Searching for the best lower bound from a fixed number of operators: 8 electrons in 6 orbitals of difluorocarbene with its C–F3 bond stretched to 2.60 Å

Difluorocarbene (CF₂, SMILES F[C]F, with its heavy atoms numbered from the left), with its C–F3 bond stretched from 1.30 to 2.60 Å. It lies in the xy plane. We keep 8 electrons in 6 atom-centred combinations of RHF/6-31G* orbitals, and freeze the other 16. They are 1 = s(C), 2 = p(C→F3), 3 = p(F3→C), 4 = p(F3), 5 = pz(F3), 6 = pz(C).

Let a_p and b_p remove an up and a down electron from orbital p, and E_pq = a_p†a_q + b_p†b_q. Then H = Σ h_pq E_pq + ½ Σ (pq|rs) (E_pq E_rs − δ_qr E_ps) is defined by these rounded integrals, with h_pq = h_qp and (pq|rs) = (qp|rs) = (rs|pq). Any others are set to zero. That can drop small repulsion integrals, apart from their mean field, which we add to h. With that and the rounding, this H is only a model of the active space. Energies are in millihartree.
h11 = −2768, h22 = −2470, h33 = −4586, h44 = −4601, h55 = −4603, h66 = −2359, h12 = −208, h13 = 21, h14 = 3, h23 = −17, h24 = −5, h34 = 7, h56 = 12
(11|11) = 662, (11|22) = 568, (11|33) = 217, (11|44) = 200, (11|55) = 200, (11|66) = 569, (22|22) = 591, (22|33) = 236, (22|44) = 215, (22|55) = 214, (22|66) = 533, (33|33) = 854, (33|44) = 781, (33|55) = 781, (33|66) = 210, (44|44) = 886, (44|55) = 799, (44|66) = 194, (55|55) = 887, (55|66) = 194, (66|66) = 592
(12|12) = 104, (16|16) = 105, (23|23) = 4, (26|26) = 29, (34|34) = 44, (35|35) = 44, (45|45) = 44
(11|12) = −8, (11|13) = −5, (11|23) = −13, (11|56) = −2, (22|12) = 13, (22|23) = −11, (22|56) = −2, (33|12) = 37, (33|13) = −8, (33|23) = −2, (33|34) = −2, (33|56) = −3, (44|12) = 32, (44|13) = −8, (44|23) = −3, (44|24) = 2, (44|34) = −2, (44|56) = −3, (55|12) = 32, (55|13) = −8, (55|23) = −3, (55|24) = 2, (55|34) = −2, (55|56) = −4, (66|12) = 3, (66|23) = −13, (66|56) = −3
(12|13) = −3, (12|23) = 6, (16|26) = 4, (16|35) = 2

E₀ is the lowest energy of this finite-basis H for 8 electrons with total spin 0. ⟨H⟩ is linear in the moments γ_pq = ⟨E_pq⟩ and Γ(pq|rs) = ⟨E_pq E_rs⟩ − δ_qr γ_ps, the spin-free one- and two-electron reduced density matrices (RDMs). As H is real, we can take the state to be real, with γ_pq = γ_qp and Γ(pq|rs) = Γ(rs|pq) = Γ(qp|sr). Minimizing ⟨H⟩ over all values of the moments that meet a chosen set of necessary conditions is a semidefinite program, and gives a lower bound (the variational 2-RDM method, or bootstrap).

Our operators are the excitations E_pq, the triplet excitations M_pq = √6 b_p†a_q, the singlet pairs S_pq = b_q a_p + b_p a_q, the triplet pairs T_pq = √6 a_q a_p, the hole pairs S† and T†, and c_p = √2 a_p and c†. The square roots only clear fractions. Averaging a state over all directions of its spin leaves γ and Γ unchanged, so we always do so, for trial states too. Then γ and Γ determine the averages of our operators' products. Normal ordering gives
⟨E_pq†E_rs⟩ = δ_pr γ_qs + Γ(qp|rs)
⟨M_pq†M_rs⟩ = 3δ_pr γ_qs − Γ(qp|rs) − 2Γ(qs|rp)
⟨S_pq†S_rs⟩ = Γ(pr|qs) + Γ(ps|qr)

The N-representability conditions that we impose are:
- Sum rules, two for the number of electrons and one for the total spin: Σ γ_pp = 8, Σ_r Γ(pq|rr) = 7γ_pq and Σ_r Γ(pr|rq) = −2γ_pq.
- Box bounds: 0 ≤ γ_pp ≤ 2, 0 ≤ Γ(pp|qq) ≤ 4, and any other γ is within ±1 and Γ within ±2.
- ⟨A†A⟩ ≥ 0 for each single operator A above.
- The square O†O has ⟨O†O⟩ ≥ 0 for every real combination O of the operators in a chosen basis, so that their moment matrix ⟨A†B⟩ is positive semidefinite. It has a block for each type of operator, and the constant 1 counts as type E. Complete blocks give the P (S, T), Q (S†, T†) and G (E, M) conditions.

This H is small enough to diagonalize, so we do that first. To make a trial state, we take the main kets of the exact lowest state, and optimize and round their amplitudes. This trial state, which we don't normalize, gives an upper bound. In its kets, pq creates the singlet pair a_p†b_q† + a_q†b_p†, and pp creates a_p†b_p†.
ψ = 50|11 23 44 55⟩ + 43|11 33 44 55⟩ − 7|23 44 55 66⟩ + 6|11 22 44 55⟩ + 6|11 33 44 56⟩ − 6|22 33 44 55⟩ − 6|33 44 55 66⟩ − 4|13 22 44 55⟩ − 2|12 33 44 55⟩ + |11 23 44 56⟩
Its energy is U ≈ −18331.891. The orbitals hold 1.95, 0.74, 1.27, 2.00, 1.99 and 0.05 electrons. By the gap we mean U minus the lower bound, and by a gain or loss a rise or fall of the lower bound. We also solve with complete blocks beforehand, and use that bound and E₀ to judge our progress and decide when to stop.

We start with these operators in the basis:
Complete blocks: S†, T†
The bound is then −18417.4.

We may add 15 operators, and want the smallest gap. We first choose them greedily. At each step we look for single operators or small groups that would rule out the current minimizer, and shortlist them, mainly by cheap estimates that use ψ. We try each candidate by solving again, and keep the one that raises the bound most per operator. Those that we show or work through are picked afterwards: the winner, and a sample that favours large gains and violations. Choices are made before rounding, and ties or very near ties are broken arbitrarily. Gains, losses and computed bounds follow from the rounded gaps, so a very small gain or loss shows as zero. Moments, matrix entries, weights and other diagnostics are each rounded from unrounded values, so they can disagree in the last digits, or show as zero when small. Numbers are computed in floating point unless they are called proved. Proved bounds are rounded outwards, and the windows between them come from the printed numbers. By the minimizer we mean the optimal moments, taken near their analytic centre if they aren't unique.

In tables, O combines the new operators, and perhaps some already in the basis, so that its square has a negative average at the minimizer.

Steps 1 to 6, showing only what we keep:
step | gap | add | O | ⟨O†O⟩ | in ψ | gain
1 | 85.5 | E22, E32, E33, E66 | E33 − 0.8 E66 − 0.5 E32 − 0.3 E22 | −1.8 | 0.51 | 39.9
2 | 45.6 | E12 | E12 − 0.8 E66 + 0.4 E33 | −0.33 | 0.35 | 15.6
3 | 30.0 | E65 | E32 − E33 + 0.9 E22 + 0.6 E65 | −0.32 | 0.65 | 5.7
4 | 24.32 | E11, E55 | E22 − E55 + 0.8 E32 + 0.7 E11 − 0.6 E33 | −0.52 | 0.083 | 4.66
5 | 19.66 | S22, S66 | S22 + S66 | −4.1 | 0.17 | 3.94
6 | 15.72 | E31 | E12 − 0.4 E31 − 0.3 E11 + 0.3 E33 | −0.044 | 0.11 | 3.51

The dual solution is a certificate: it writes ⟨H⟩ as the bound plus nonnegative terms, such as weighted squares. A term's slack is its value in ψ, so the slacks add up to the gap and show where the bound, or ψ, falls short. In a tight certificate, an operator's square can therefore have a large weight only if the operator nearly annihilates ψ. A certificate's split into squares isn't unique, so squares that we quote in different places can come from different splits.

Step 7. The gap is 12.21. We try 29 candidates, and show 9.
Terms with most slack, taking at most one from each block: the square of S11† − 0.28 S33† − 0.27 S13† + 0.26 S12† + … with weight 83 has 4.0; the square of E66 − 0.95 E55 + 0.93 E22 + 0.79 E11 + … with weight 40 has 1.1; the square of T25† + 0.59 T35† + 0.21 T26† − 0.18 T15† + … with weight 10 has 0.9.
add | O | ⟨O†O⟩ | in ψ | gain
E16, E36 | E36 − 0.7 E16 | −0.056 | 0.032 | 0.27
E41 | E12 + 0.8 E41 + 0.2 E32 − 0.12 E11 | −0.013 | 0.040 | 0.02
E42 | E42 + 0.3 E33 − 0.3 E66 − 0.2 E22 − 0.15 E32 | −0.013 | 0.027 | 0.03
E56 | E56 − 0.4 E33 + 0.3 E22 | −0.073 | 0.085 | 1.03
M11, M21 | M11 + 0.1 M21 | −0.031 | 0.035 | 1.12
S11 | S66 + 0.9 S22 + 0.2 S11 | −0.18 | 0.048 | 0.45
S11, S23, S33 | S66 − 0.7 S23 + 0.5 S33 + 0.2 S11 | −0.65 | 0.12 | 0.73
S23 | S66 + 0.9 S22 − 0.5 S23 | −0.50 | 0.39 | 0.27
S23, S33 | S66 − 0.8 S23 + 0.6 S33 | −0.58 | 0.26 | 0.27
We keep E56, which moves an electron from pz(C) to pz(F3). Since E56 puts an electron into the nearly full pz(F3), it nearly annihilates ψ, and its square averages to only 0.021 there. The new certificate has E56 in the square of E22 − E55 + 0.9 E56 − 0.44 E33 + …, with weight 5.7, and its cross terms with E56 supply −4.6 of the coefficient −6 of Γ(33|56) in ⟨H⟩.

Step 8. The gap is 11.18. We try 28 candidates, and show 8.
The minimizer has Γ(26|36) = 0.33 (−0.01 in ψ; coefficient 0 in ⟨H⟩), Γ(26|26) = −0.07 (0.01 in ψ; coefficient 29 in ⟨H⟩, counting every term with this moment), Γ(22|22) = 0.05, Γ(22|23) = 0.16, Γ(22|33) = 0.79, Γ(23|32) = 0.64 and Γ(66|66) = 0.10. For O = S66 + 0.8 S22 − 0.5 S23,
⟨O†O⟩ = 2Γ(66|66) + 1.28Γ(22|22) + 0.25[Γ(22|33) + Γ(23|32)] + 3.2Γ(26|26) − 2Γ(26|36) − 1.6Γ(22|23) = 0.20 + 0.06 + 0.36 − 0.22 − 0.66 − 0.26 = −0.52, against 0.40 in ψ.
Adding S23 gains 0.35.
Other candidates:
add | O | ⟨O†O⟩ | in ψ | gain
1 | E12 − 0.34 E55 − 0.3 E11 − 0.2 E66 + 0.17 E32 + 1.06 | −0.0030 | 0.035 | 0.25
E23 | E56 + 0.4 E22 − 0.3 E55 + 0.16 E11 − 0.09 E33 − 0.07 E23 | −0.0032 | 0.016 | 0.59
E42 | E42 + 0.5 E12 + 0.4 E33 − 0.3 E66 − 0.2 E11 | −0.045 | 0.047 | 0.05
M11, M21 | M11 + 0.1 M21 | −0.030 | 0.035 | 1.10
S11 | S66 + 0.9 S22 + 0.2 S11 | −0.18 | 0.048 | 0.45
S11, S23, S33 | S66 − 0.7 S23 + 0.6 S33 + 0.2 S11 | −0.86 | 0.075 | 0.82
S23, S33 | S66 − 0.8 S23 + 0.6 S33 | −0.77 | 0.26 | 0.36
We keep E23, which moves an electron from p(F3→C) to p(C→F3).

Step 9. The gap is 10.59. We try 25 candidates, and show 9.
(a) The minimizer has γ11 = 1.910 (1.95 in ψ), Γ(11|12) = 0.111 (0.03 in ψ; coefficient −16 in ⟨H⟩), Γ(11|11) = 1.910, Γ(11|22) = 1.34 and Γ(12|21) = −0.68. For O = M11 + 0.1 M21,
⟨O†O⟩ = [3γ11 − 3Γ(11|11)] + 0.01[3γ11 − 2Γ(11|22) − Γ(12|21)] − 0.6Γ(11|12) = 0.000 + 0.037 − 0.067 = −0.030, against 0.035 in ψ.
Adding M11 and M21 gains 1.11.
(b) The minimizer has Γ(26|36) = 0.39 (−0.01 in ψ; coefficient 0 in ⟨H⟩), Γ(22|22) = 0.05, Γ(22|23) = 0.16, Γ(22|33) = 0.78, Γ(23|32) = 0.63, Γ(26|26) = −0.07 and Γ(66|66) = 0.10. For O = S66 + 0.7 S22 − 0.6 S23,
⟨O†O⟩ = 2Γ(66|66) + 0.98Γ(22|22) + 0.36[Γ(22|33) + Γ(23|32)] + 2.8Γ(26|26) − 2.4Γ(26|36) − 1.68Γ(22|23) = 0.20 + 0.05 + 0.51 − 0.20 − 0.94 − 0.27 = −0.65, against 0.54 in ψ.
Adding S23 gains 0.41.
(c) The minimizer has Γ(26|26) = −0.071 (0.01 in ψ; coefficient 29 in ⟨H⟩), Γ(12|12) = −0.10 and Γ(16|16) = −0.36. For O = S66 + 0.9 S22 + 0.2 S11,
⟨O†O⟩ = 2Γ(66|66) + 1.62Γ(22|22) + 0.08Γ(11|11) + 3.6Γ(26|26) + 0.8Γ(16|16) + 0.72Γ(12|12) = 0.200 + 0.081 + 0.153 − 0.256 − 0.288 − 0.072 = −0.182, against 0.048 in ψ.
Adding S11 gains 0.46.
Gains from other candidates: E21 → 0.24; E26 and E36 → 0.09; E43 → 0.06; E44 → 0.24; S14 → 0.02; S23 and S33 → 0.42.
We keep M11 and M21.

With 15 operators added, the bound is −18341.37 and the gap is 9.48.

Later choices can make earlier ones redundant, so we next try swaps. We take out each of the added operators in turn, try up to 20 likely others in its place, and list the best of them. For up to seven rounds we make the best swap, unless it gains very little. After the first round, a table may show only the best swap and a random sample of the others.

Swap 1. The gap is 9.48.
take out | gap without it | put in | gap then
E11 | 20.71 | E21 | 19.09
E12 | 13.82 | E21 | 12.74
E22 | 40.0 | E44 | 32.5
E23 | 10.08 | M31 | 8.83
E31 | 13.00 | E21 | 11.26
E32 | 39.4 | 1 | 38.5
E33 | 23.06 | 1 | 9.21
E55 | 14.50 | 1 | 9.22
E56 | 10.55 | M31 | 9.32
E65 | 9.59 | M31 | 8.29
E66 | 76.8 | E44 | 39.2
M11 | 10.59 | S11 | 10.13
M21 | 10.59 | S11 | 10.13
S22 | 17.69 | S23 | 15.71
S66 | 17.69 | M31 | 17.16
Without E65, the minimizer has γ11 = 1.915 (1.947 in ψ) and Γ(11|12) = 0.07 (0.03 in ψ; coefficient −16 in ⟨H⟩). For A = M11, B = M21 and C = M31,
⟨A†A⟩ = 3γ11 − 3Γ(11|11) = 0.011
⟨A†B⟩ = −3Γ(11|12) = −0.20, ⟨B†B⟩ = 3γ11 − 2Γ(11|22) − Γ(12|21) = 3.75
⟨A†C⟩ = −3Γ(11|13) = −0.09, ⟨B†C⟩ = −2Γ(11|23) − Γ(12|31) = −2.07, ⟨C†C⟩ = 3γ11 − 2Γ(11|33) − Γ(13|31) = 1.95
So O = A + 0.2B + 0.2C has ⟨O†O⟩ = −0.043, against 0.021 in ψ.
We swap E65 for M31.

Swap 2. The gap is 8.29.
take out | gap without it | put in | gap then
E11 | 20.33 | M13 | 18.47
E23 | 9.08 | M13 | 8.17
E31 | 11.81 | M13 | 9.35
E33 | 25.59 | 1 | 7.98
E55 | 15.63 | 1 | 7.99
Without E33, the minimizer has γ66 = 0.36 (0.05 in ψ) and Γ(12|55) = 0.25 (0.07 in ψ; coefficient 64 in ⟨H⟩). For A = E12, B = E55, C = E66 and D = 1,
⟨A†A⟩ = γ22 + Γ(12|21) = 0.106
⟨A†B⟩ = Γ(12|55) = 0.250, ⟨B†B⟩ = γ55 + Γ(55|55) = 3.479
⟨A†C⟩ = Γ(12|66) = 0.144, ⟨B†C⟩ = Γ(55|66) = 0.550, ⟨C†C⟩ = γ66 + Γ(66|66) = 0.417
⟨A†D⟩ = γ12 = 0.1067, ⟨B†D⟩ = γ55 = 1.826, ⟨C†D⟩ = γ66 = 0.361, ⟨D†D⟩ = 1
So O = A − 0.68B − 0.6C + 1.3D has ⟨O†O⟩ = −0.023, against 0.059 in ψ.
We swap E33 for the constant.

Swap 3. The gap is 7.98.
Slack in each block or other part of the certificate, leaving out any that rounds to zero: single operators 0.1, E 1.0, M 0.1, S 0.4, S† 6.0, T† 0.4.
take out | gap without it | put in | gap then
1 | 25.59 | E33 | 8.29
E31 | 11.63 | M13 | 8.81
E32 | 38.6 | S11 | 38.1
E55 | 8.08 | M13 | 6.64
E66 | 79.9 | E44 | 69.3
M11 | 10.36 | S11 | 9.91
Without E55, the minimizer has Γ(11|13) = −0.006 (0.021 in ψ; coefficient −10 in ⟨H⟩), γ11 = 1.911 (1.95 in ψ), γ13 = 0.050 (0.028 in ψ; coefficient 42 in ⟨H⟩), γ33 = 1.30, Γ(11|11) = 1.906, Γ(11|33) = 2.49 and Γ(13|31) = −1.19. For O = M11 − 0.7 M13,
⟨O†O⟩ = [3γ11 − 3Γ(11|11)] + 0.49[3γ33 − 2Γ(11|33) − Γ(13|31)] − 1.4[3γ13 − 3Γ(11|13)] = 0.015 + 0.054 − 0.235 = −0.166, against 0.040 in ψ.
We swap E55 for M13.

Swap 4. The gap is 6.64.
take out | gap without it | put in | gap then
1 | 57.5 | E33 | 14.59
E11 | 29.33 | E33 | 21.23
E12 | 12.13 | E21 | 10.45
E22 | 62.1 | E33 | 41.4
E23 | 7.48 | M66 | 6.82
E31 | 8.94 | E21 | 7.82
E32 | 38.3 | S11 | 37.8
E56 | 7.87 | S11 | 7.35
E66 | 82.6 | E55 | 79.0
M11 | 10.58 | S11 | 10.13
M13 | 8.08 | M66 | 7.37
M21 | 10.32 | S23 | 9.41
M31 | 9.12 | S23 | 8.36
S22 | 16.93 | S23 | 14.16
S66 | 16.93 | S56 | 16.58
These swaps would gain very little, if anything, so we stop.

A greedy search favours the blocks that it has already opened. So for each block that lacks more than 6 operators at the start, we also try filling it first, and using the others only once it stops gaining. In both stages we undo any last steps that gain little per operator. These are the operators picked, with the gap after each:
Block E first: E22, E32, E33 and E66 → 45.6; E12 → 30.0; E65 → 24.32; E11 and E55 → 19.66; E26 and E62 → 17.47; E31 → 14.79; E56 → 13.50; E23 → 12.88; E63 → 12.27; E36 → 11.90.
Block M first: M62 and M63 → 82.8; E32, E33 and E66 → 67.5; E22 → 45.6; E12 → 30.0; E65 → 24.32; E11 and E55 → 19.66; M26 → 16.60; E31 → 13.35; E56 → 12.06; E23 → 11.29; the constant → 10.96.
Block S first: we find no operator or small group in it that is worth adding.
Block T first: we find no operator or small group in it that is worth adding.
We also try a beam search, with a tighter shortlist. It extends each basis by only its most promising candidates, and keeps the best four such bases of each size, counting those with equal gaps as one. It picks these, with the gap after each: E33 and E66 → 78.3; E11 → 71.7; E22 and E32 → 38.6; the constant → 22.43; E12 → 19.68; S22 and S66 → 15.71; E31 → 12.17; E56 → 10.99; M11 and M21 → 9.83; M31 → 8.64; M13 → 7.43.

We can also work downwards, by completing blocks and then repeatedly dropping the new operators that the certificate needs least, until few enough are left:
blocks completed | new operators | gap with them all | left after pruning | gap
E | 37 | 8.38 | 1, E11, E12, E16, E22, E23, E26, E31, E32, E35, E36, E61, E62, E63, E66 | 11.62
all | 121 | 2.667 | 1, E11, E12, E16, E22, E31, E32, E36, E61, E66, M11, M21, M31, S22, S66 | 7.89
We also try completing block M or block S, but even that doesn't beat the greedy choice, so we don't prune them.

The best choice that we kept is the constant, E11, E12, E22, E23, E31, E32, E56, E66, M11, M13, M21, M31, S22 and S66, with a gap of 6.64 against the greedy 9.48. It has 12 operators in common with the greedy choice.

Completing every block, which gives all of P, Q and G, would leave a gap of 2.667. Adding the T1 and T2 conditions as well, ⟨O†O + OO†⟩ ≥ 0 for every cubic O, would leave 0.762.

The sum-of-squares certificate for the conditions that we chose, rounded to rational numbers and verified in exact arithmetic, proves E₀ ≥ −18338.54. These are some of its main squares:
weight | operator | slack
190 | S33† + 0.14 S23† + … | 0.1
147 | S11† + 0.18 S66† + 0.18 S22† + 0.04 S12† + … | 1.8
119 | E66 + 0.99 E22 + 0.89 E11 − 2.76 + … | 0.5
75 | M11 + 0.12 M31 − 0.1 M13 + 0.1 M21 | 0.2
57 | S12† + 0.12 S23† + 0.07 S22† + 0.04 S13† + … | 1.4
15 | E12 − 0.19 E11 + 0.16 E32 + 0.19 + … | 0.4
To see why S33† and S23† go together, note that S33†|11 22 44 55⟩ = −S23†|11 23 44 55⟩. These kets have amplitudes 6 and 50 in ψ, so they cancel in S33† + 0.12 S23†. Its square averages to 0.00041 in ψ, against 0.020 for S33† alone.
Note that S11†|23 44 55 66⟩ = S66†|11 23 44 55⟩. These kets have amplitudes −7 and 50 in ψ, so they cancel in S11† + 0.14 S66†. Its square averages to 0.021 in ψ, against 0.095 for S11† alone.
Since M13 puts an electron into the nearly full s(C), it nearly annihilates ψ, and its square averages to only 0.10 there.

With the trial state, we have proved −18338.54 ≤ E₀ ≤ −18331.89, a window of 6.65. Our earlier diagonalization gave E₀ ≈ −18332.65, so the lower bound is off by 5.89 and the upper by 0.76.